Proving Temple's hypothesis for ¹Σ⁺, ³Σ⁺, ³Π and ¹Π in LiHe³⁺ at R = 0.4 bohr

Two electrons move in the continuum around fixed nuclei: Li and He are a distance R apart, where R = 0.4. In atomic units Ĥ = h₁ + h₂ + 1/r₁₂, with h = −∇²/2 − 3/r_Li − 2/r_He. Energies omit the nuclear repulsion, 6/0.4 = 15. The point group is C∞v, of whose rotations about the z axis only multiples of 45° are used to sort the states. In each of the sectors ¹Σ⁺ (totally symmetric), ³Σ⁺, ³Π (transforming like x) and ¹Π, the levels are E₀ ≤ E₁ ≤ …, with each multiplet counted once. How much repulsion must a bound on E₁ keep for Temple's inequality to bound E₀?

Bounds are rounded outwards (lower ones and ρ down, upper ones up). Gaps and widths come from the printed numbers, and the gaps are rounded up.

For a normalized ψ of K symmetrized correlated Gaussians, λ = ⟨Ĥ⟩ is an upper bound and r = (Ĥ − λ)ψ is the residual. If λ < ρ ≤ E₁, then (Ĥ − E₀)(Ĥ − ρ) ≥ 0, which gives Temple's E₀ ≥ λ − ‖r‖²/(ρ − λ). Even with half its kinetic energy, h is certified to stay above −14.6. So with T the electrons' kinetic energy and any s > 0, Ĥ + c ≥ (T + s)/2 for c = 29.2 + s/2. Dividing the product by Ĥ + c discounts the residual's short wavelengths, and gives the weighted bound E₀ ≥ λ − μ(ρ + c)/(ρ − λ) for a certified μ ≥ 2⟨r|(T + s)⁻¹|r⟩. Both norms are rounded up far enough to cover the rounding of λ.

The states of h below −0.65 are counted by the eigenvalues above 1 of its Birman–Schwinger kernel. Expanding that in 1300 Sturmians, with a bound on the rest, shows that eigenvalue number 31 is at most 0.899, so there are only 30: 10×σ + 6×π + 3×δ + φ. Gaussian orbitals |i⟩ approximate those, and 5×σ + 3×π + δ more, marked °, allow for correlation. Bounds on their residuals prove h ≥ Σ eᵢ|i⟩⟨i| − 0.65(1 − P), where P projects on all 43. These are the main ones used below, with their radius about the centre of charge, their mean inverse distance from each kind of centre (which shows where they sit) and their e:

orbital | √⟨r²⟩ | ⟨1/r_Li⟩ | ⟨1/r_He⟩ | e
1σ | 0.460 | 3.35 | 2.77 | −9.220
2σ | 0.975 | 1.50 | 1.59 | −3.505
1π | 1.16 | 1.15 | 1.12 | −2.970
3σ | 1.51 | 1.01 | 0.92 | −2.665
4σ | 2.5 | 0.62 | 0.64 | −1.490
2π | 2.2 | 0.56 | 0.56 | −1.397
3π | 2.8 | 0.53 | 0.52 | −1.343
6σ | 3.2 | 0.48 | 0.45 | −1.248
7σ | 4.7 | 0.34 | 0.35 | −0.823
4π | 4.5 | 0.31 | 0.32 | −0.785
6π | 5.0 | 0.30 | 0.30 | −0.762
10σ | 5.5 | 0.28 | 0.27 | −0.721
11σ° | 2.8 | 0.83 | 0.93 | −0.243
7π° | 3.0 | 0.74 | 0.72 | −0.210
12σ° | 2.9 | 0.85 | 0.77 | −0.108
8π° | 1.6 | 1.37 | 1.43 | 0.256
15σ° | 0.70 | 5.73 | 2.42 | 6.651

Without repulsion a configuration has its bare energy, the sum of its e. A state with an electron outside P is only known to lie above −9.220 − 0.65 = −9.870, a ceiling on every bound from these orbitals. Bazley's projection restores part of the repulsion: by Cauchy–Schwarz, 1/r₁₂ is at least the operator that is (Q r₁₂ Q)⁻¹ on a set Q of configurations and 0 elsewhere, so that replacement lowers every level. A bound is set either by an eigenvalue of the matrix inside Q or by something left outside. Q starts from the lowest two configurations. Each later step adds the lowest one outside if that holds the bound down, and otherwise the one that gains most at that step. The first few give a certificate: with their bare energies D on a diagonal and a rounded matrix M ≥ Q r₁₂ Q, completing squares in D + M⁻¹ − x leaves as many negative ones as there are eigenvalues below x. That is done with the exact M⁻¹ and shown rounded, without terms under 0.0005, and rounding M and x can leave it a little below the table's row for the same configurations. The conclusions use each table's last row, and not these short certificates. Each table also shows how far below λ the two bounds on E₀ fall with that ρ, rounded up.

¹Σ⁺ has 15·16/2 (σ⊗σ) + 9·10/2 (π⊗π) + 4·5/2 (δ⊗δ) + 1·2/2 (φ⊗φ) = 176 configurations. With K = 256 (33 s), λ = −16.28187284, ‖r‖² = 0.440, s = 10, c = 34.2 and μ = 8.92×10⁻⁷.

added to Q | its bare energy | ρ set by | ρ | ρ − λ | Temple gap | weighted gap
nothing |  | 1σ 2σ | −12.725 | 3.55687284 | 0.124 | 0.00000539
(1σ)² | −9.220 − 9.220 = −18.440 | 1σ 2σ | −12.725 | 3.55687284 | 0.124 | 0.00000539
1σ 2σ | −9.220 − 3.505 = −12.725 | 1σ 3σ | −11.885 | 4.39687284 | 0.101 | 0.00000453
1σ 3σ | −9.220 − 2.665 = −11.885 | Q's matrix | −11.618 | 4.66387284 | 0.0944 | 0.00000432
1σ 4σ | −9.220 − 1.490 = −10.710 | Q's matrix | −11.581 | 4.70087284 | 0.0936 | 0.00000430
1σ 11σ° | −9.220 − 0.243 = −9.463 | Q's matrix | −11.556 | 4.72587284 | 0.0932 | 0.00000428
1σ 7σ | −9.220 − 0.823 = −10.043 | Q's matrix | −11.529 | 4.75287284 | 0.0926 | 0.00000426
all 176 |  | Q's matrix | −11.426 | 4.85587284 | 0.0907 | 0.00000419

Dropping the repulsion already gives ρ > λ. For the first three, with x = −11.62:

rows of M | rows of M⁻¹, to four decimals | diagonal of D + M⁻¹ − x
0.587  −0.028  −0.162 | 1.7597  0.0484  0.1950 | −5.0603
−0.028  0.906  0.028 | 0.0484  1.1057  −0.0159 | 0.0007
−0.162  0.028  1.455 | 0.1950  −0.0159  0.7093 | 0.4443

The quadratic form is about −5.060(v₁ − 0.010v₂ − 0.039v₃)² + 0.452(v₃ − 0.031v₂)² + 0.0008v₂². Outside Q nothing is below 1σ 4σ at −10.710, so E₁ ≥ −11.62, against the table's −11.618.

³Σ⁺ has 15·14/2 (σ⊗σ) + 9·8/2 (π⊗π) + 4·3/2 (δ⊗δ) = 147 configurations. With K = 256 (29 s), λ = −11.648696, ‖r‖² = 0.593, s = 10, c = 34.2 and μ = 1.12×10⁻⁵.

added to Q | its bare energy | ρ set by | ρ | ρ − λ | Temple gap | weighted gap
nothing |  | 1σ 3σ | −11.885 | −0.236304 | no bound | no bound
1σ 2σ | −9.220 − 3.505 = −12.725 | Q's matrix | −11.781 | −0.132304 | no bound | no bound
1σ 3σ | −9.220 − 2.665 = −11.885 | Q's matrix | −11.209 | 0.439696 | 1.35 | 0.000586
1σ 6σ | −9.220 − 1.248 = −10.468 | Q's matrix | −11.192 | 0.456696 | 1.30 | 0.000565
1σ 12σ° | −9.220 − 0.108 = −9.328 | Q's matrix | −11.180 | 0.468696 | 1.27 | 0.000551
1σ 10σ | −9.220 − 0.721 = −9.941 | Q's matrix | −11.169 | 0.479696 | 1.24 | 0.000538
1σ 15σ° | −9.220 + 6.651 = −2.569 | Q's matrix | −11.163 | 0.485696 | 1.23 | 0.000532
all 147 |  | Q's matrix | −11.139 | 0.509696 | 1.17 | 0.000507

In this order it takes two configurations to lift ρ above λ. For the first three, with x = −11.193:

rows of M | rows of M⁻¹, to four decimals | diagonal of D + M⁻¹ − x
1.060  −0.020  −0.003 | 0.9437  0.0135  0.0027 | −0.5883
−0.020  1.481  −0.403 | 0.0135  0.7007  0.0930 | 0.0087
−0.003  −0.403  3.038 | 0.0027  0.0930  0.3415 | 1.0665

The quadratic form is about 1.066(v₃ + 0.003v₁ + 0.087v₂)² − 0.588(v₁ − 0.023v₂)² + 0.0009v₂². Outside Q nothing is below 1σ 4σ at −10.710, so E₁ ≥ −11.193, against the table's −11.192.

³Π has 15·9 (σ⊗π) + 9·4 (π⊗δ) + 4·1 (δ⊗φ) = 175 configurations. With K = 256 (59 s), λ = −11.240694, ‖r‖² = 0.548, s = 10, c = 34.2 and μ = 9.86×10⁻⁶. This ψ also reaches ³Φ, which Bazley's bound puts above −9.870.

added to Q | its bare energy | ρ set by | ρ | ρ − λ | Temple gap | weighted gap
nothing |  | 1σ 2π | −10.617 | 0.623694 | 0.879 | 0.000373
1σ 1π | −9.220 − 2.970 = −12.190 | 1σ 2π | −10.617 | 0.623694 | 0.879 | 0.000373
1σ 2π | −9.220 − 1.397 = −10.617 | 1σ 3π | −10.563 | 0.677694 | 0.809 | 0.000344
1σ 3π | −9.220 − 1.343 = −10.563 | Q's matrix | −10.160 | 1.080694 | 0.508 | 0.000220
1σ 7π° | −9.220 − 0.210 = −9.430 | Q's matrix | −10.149 | 1.091694 | 0.502 | 0.000218
1σ 6π | −9.220 − 0.762 = −9.982 | Q's matrix | −10.147 | 1.093694 | 0.502 | 0.000217
1σ 4π | −9.220 − 0.785 = −10.005 | Q's matrix | −10.139 | 1.101694 | 0.498 | 0.000216
all 175 |  | Q's matrix | −10.123 | 1.117694 | 0.491 | 0.000213

Dropping the repulsion already gives ρ > λ. For the first three, with x = −10.161:

rows of M | rows of M⁻¹, to four decimals | diagonal of D + M⁻¹ − x
1.190  −0.018  −0.331 | 0.8708  0.0063  0.1093 | −1.1582
−0.018  2.127  0.021 | 0.0063  0.4702  −0.0030 | 0.0142
−0.331  0.021  2.636 | 0.1093  −0.0030  0.3931 | −0.0089

The quadratic form is about −1.158(v₁ − 0.005v₂ − 0.094v₃)² + 0.0143(v₂ − 0.166v₃)² + 0.0010v₃². Outside Q nothing is below 1σ 4π at −10.005, so E₁ ≥ −10.161, against the table's −10.160.

¹Π has 15·9 (σ⊗π) + 9·4 (π⊗δ) + 4·1 (δ⊗φ) = 175 configurations. With K = 256 (58 s), λ = −11.114294, ‖r‖² = 0.582, s = 10, c = 34.2 and μ = 1.19×10⁻⁵. This ψ also reaches ¹Φ, which Bazley's bound puts above −9.870.

added to Q | its bare energy | ρ set by | ρ | ρ − λ | Temple gap | weighted gap
nothing |  | 1σ 2π | −10.617 | 0.497294 | 1.18 | 0.000565
1σ 1π | −9.220 − 2.970 = −12.190 | 1σ 2π | −10.617 | 0.497294 | 1.18 | 0.000565
1σ 2π | −9.220 − 1.397 = −10.617 | 1σ 3π | −10.563 | 0.551294 | 1.06 | 0.000511
1σ 3π | −9.220 − 1.343 = −10.563 | Q's matrix | −10.148 | 0.966294 | 0.603 | 0.000297
1σ 4π | −9.220 − 0.785 = −10.005 | Q's matrix | −10.146 | 0.968294 | 0.602 | 0.000296
1σ 7π° | −9.220 − 0.210 = −9.430 | Q's matrix | −10.138 | 0.976294 | 0.597 | 0.000294
1σ 8π° | −9.220 + 0.256 = −8.964 | Q's matrix | −10.129 | 0.985294 | 0.591 | 0.000291
all 175 |  | Q's matrix | −10.121 | 0.993294 | 0.586 | 0.000289

Dropping the repulsion already gives ρ > λ. For the first three, with x = −10.149:

rows of M | rows of M⁻¹, to four decimals | diagonal of D + M⁻¹ − x
1.095  −0.020  −0.369 | 0.9589  0.0078  0.1350 | −1.0821
−0.020  2.126  0.020 | 0.0078  0.4705  −0.0025 | 0.0025
−0.369  0.020  2.620 | 0.1350  −0.0025  0.4007 | −0.0133

The quadratic form is about −1.082(v₁ − 0.007v₂ − 0.125v₃)² + 0.0035(v₃ − 0.432v₂)² + 0.0019v₂². Outside Q nothing is below 1σ 4π at −10.005, so E₁ ≥ −10.149, against the table's −10.148.

Below, E₀ is enclosed by λ and the smallest gap. Separate Ritz calculations bound E₁ from above. The width of E₀'s enclosure is given relative to the ionization energy (the ion's ground energy, from a separate trial function, less this level's upper bound: −9.219 + 16.281 = 7.062 for ¹Σ⁺, −9.219 + 11.648 = 2.429 for ³Σ⁺, −9.219 + 11.240 = 2.021 for ³Π, −9.219 + 11.114 = 1.895 for ¹Π).

sector | leading configurations of E₀ → E₁ (uncertified) | E₀ | width | E₁ | E₁ − E₀
¹Σ⁺ | (1σ)² (98%) → 1σ 2σ (92%) | [−16.28187703, −16.28187284] | 0.000059% | [−11.426, −11.377] | [4.855, 4.905]
³Σ⁺ | 1σ 2σ (97%) → 1σ 3σ (97%) | [−11.649203, −11.648696] | 0.021% | [−11.139, −11.134] | [0.509, 0.516]
³Π | 1σ 1π (97%) → 1σ 3π (52%) | [−11.240907, −11.240694] | 0.011% | [−10.123, −10.109] | [1.117, 1.132]
¹Π | 1σ 1π (93%) → 1σ 2π (90%) | [−11.114583, −11.114294] | 0.015% | [−10.121, −10.105] | [0.993, 1.010]

The second Ritz value of ψ's Gaussians, −11.324 in ¹Σ⁺, −10.102 in ³Π and −10.059 in ¹Π, is above E₁ and would be a false ρ. The lowest triplet is ³Σ⁺, as the same methods give ³Π ≥ −11.240907, ³Δ ≥ −10.110 and at least −9.870 in every other sector.